Band bottom of a hexagonal array of quantum dots with space group P6₃/mmc

A particle in the infinite continuum has H = −∇²/(4π²) + V. The cell is spanned by two unit vectors 120° apart and a perpendicular one of length 0.8. With centres in fractional coordinates, V = −0.6 in balls of radius 0.28 centred at (1/3, 2/3, 3/4) and (2/3, 1/3, 1/4); and V = 0 elsewhere. Bound its least energy E₀.

Bounds are rounded outwards (lower ones down, upper ones up), and each term in a sum's upper bound is rounded up. Percentage widths come from the printed numbers.

The balls fill f = 2×(4π/3)×0.28³/(0.8×√3/2) ≈ 0.265443 of the cell. So ⟨V⟩ ≈ −0.15927, its variance is σ² ≈ 0.07019, and −0.6 ≤ E₀ ≤ −0.1592. Wave vectors are listed in the reciprocal basis, so exp(2πi G·r) is periodic for integers G = (h, j, l), and |G|² = (4/3)[h² + hj + j² + 1.171875l²]. The ground state is periodic, and every wave but the constant has kinetic energy t = |G|² ≥ 4/3. Temple's bound is ⟨V⟩ − σ²/(4/3 − 0.6 − ⟨V⟩) ≥ −0.2380. Capping all those t at 4/3 lowers H to 4/3 + V minus 4/3 times the projector on the constant. So E is a lower bound if 4/3 + V − E is positive, with harmonic mean at least 4/3. At E = −0.2223 that mean is 1/(0.265443/(4/3 − 0.3777) + 0.734557/(4/3 + 0.2223)) ≈ 1.33341.

The Fourier coefficients are V(G) = V f F S, where F = 3(sin x − x cos x)/x³ at x = 2π|G| × radius, and S is the mean of exp(−2πi G·r) over the centres. Let w sum |V(G)|² over a set of equivalent G, so that by Parseval the w total σ². Among the first shells, it vanishes for (0, 0, 1) and (1, 1, 1). Off the constant, H ≥ t − 0.6, so by the Schur complement any E below 11/15 with Σ w/(t − 0.6 − E) ≤ ⟨V⟩ − E is a lower bound. Try E = −0.1921, with F and w calculated from unrounded values:

G | count | t | x | F | S | w | w/(t − 0.4079) ≤
(1, 0, 0) | 6 | 4/3 | 2.03 | 0.644 | −0.5 | 0.015766 | 0.01704
(1, 0, 1) | 12 | 139/48 | 2.99 | 0.348 | 0.866 | 0.02757 | 0.01109
(1, 1, 0) | 6 | 4 | 3.52 | 0.200 | 1 | 0.006085 | 0.00170
(2, 0, 0) | 6 | 16/3 | 4.06 | 0.074 | −0.5 | 0.000210 | 0.00005
(0, 0, 2) | 2 | 6.25 | 4.40 | 0.014 | −1 | 1.05×10⁻⁵ | 0.00001
(2, 0, 1) | 12 | 331/48 | 4.62 | −0.017 | −0.866 | 6.84×10⁻⁵ | 0.00002

The remaining 0.0205, or 29% of σ², has t ≥ 91/12 and adds at most 0.00286. The total, 0.03277, is under ⟨V⟩ − E ≥ 0.03283, so E₀ ≥ −0.1921, which beats −0.2223.

In real space, cut out a ball of radius 0.351 around each dot, with a free (Neumann) wall, which can only lower the energy. These don't overlap, and H ≥ 0 between them. At E = −0.3178 the radial solution sin(qr)/r has q ≈ 3.338, no node, and u′/u ≈ −1.106 at r = 0.28. The outer solution, with decay rate 3.542 and no slope at the wall, has the lower value −1.107 there. Joined, they make a positive u with Hu ≥ Eu, so E₀ ≥ −0.3178, which is no better than −0.1921.

Now keep all waves below t = Λ, and write [g] for a function's matrix in them. Schur's bound subtracts ([V²] − [V]²)/(Λ − 0.6 − E) from [V]. Capping the kinetic energy at Λ replaces [V] by [1/(Λ + V − E)]⁻¹ − Λ + E, since a positive g is at least [1/g]⁻¹. Either way, E is a lower bound if t plus that matrix has no eigenvalue below E.

waves | Λ | Ritz (upper) | Schur | capped | width/(⟨V⟩ − E₀) | time
1 | 4/3 | −0.159 | −0.232 | −0.223 | 247% | 3 ms
21 | 4 | −0.1819 | −0.1908 | −0.1901 | 32% | 4 ms
47 | 6.90 | −0.1842 | −0.1876 | −0.1875 | 13% | 7 ms
149 | 14.1 | −0.1849 | −0.1860 | −0.1860 | 4.2% | 30 ms
393 | 26.9 | −0.18508 | −0.18553 | −0.18552 | 1.7% | 0.2 s
977 | 148/3 | −0.18518 | −0.18536 | −0.18536 | 0.69% | 2.5 s

So −0.18536 ≤ E₀ ≤ −0.18518. The table's percentages take ⟨V⟩ − E₀ as 0.02591. From 149 waves on, the width falls about as Λ^−1.4. The Ritz state has kinetic energy 0.028, and 36% of its weight in the balls, which fill 27%.

Second-order perturbation theory has Σw/t ≈ 0.01182 + 0.00952 + 0.00152 + 0.00004 + 2×10⁻⁶ + 0.00001, plus at most 0.00271. Its energy, in [−0.1849, −0.1821], is provably too high.

At other strengths:

V scaled by | ⟨V⟩ | capped, one wave | E₀ from 393 waves
−1 | 0.1593 | 0.1169 | [0.13730, 0.13765]
0.25 | −0.0398 | −0.0433 | [−0.04137, −0.04133]
1 | −0.1593 | −0.2223 | [−0.18552, −0.18508]
4 | −0.6371 | −1.5982 | [−1.1087, −1.1013]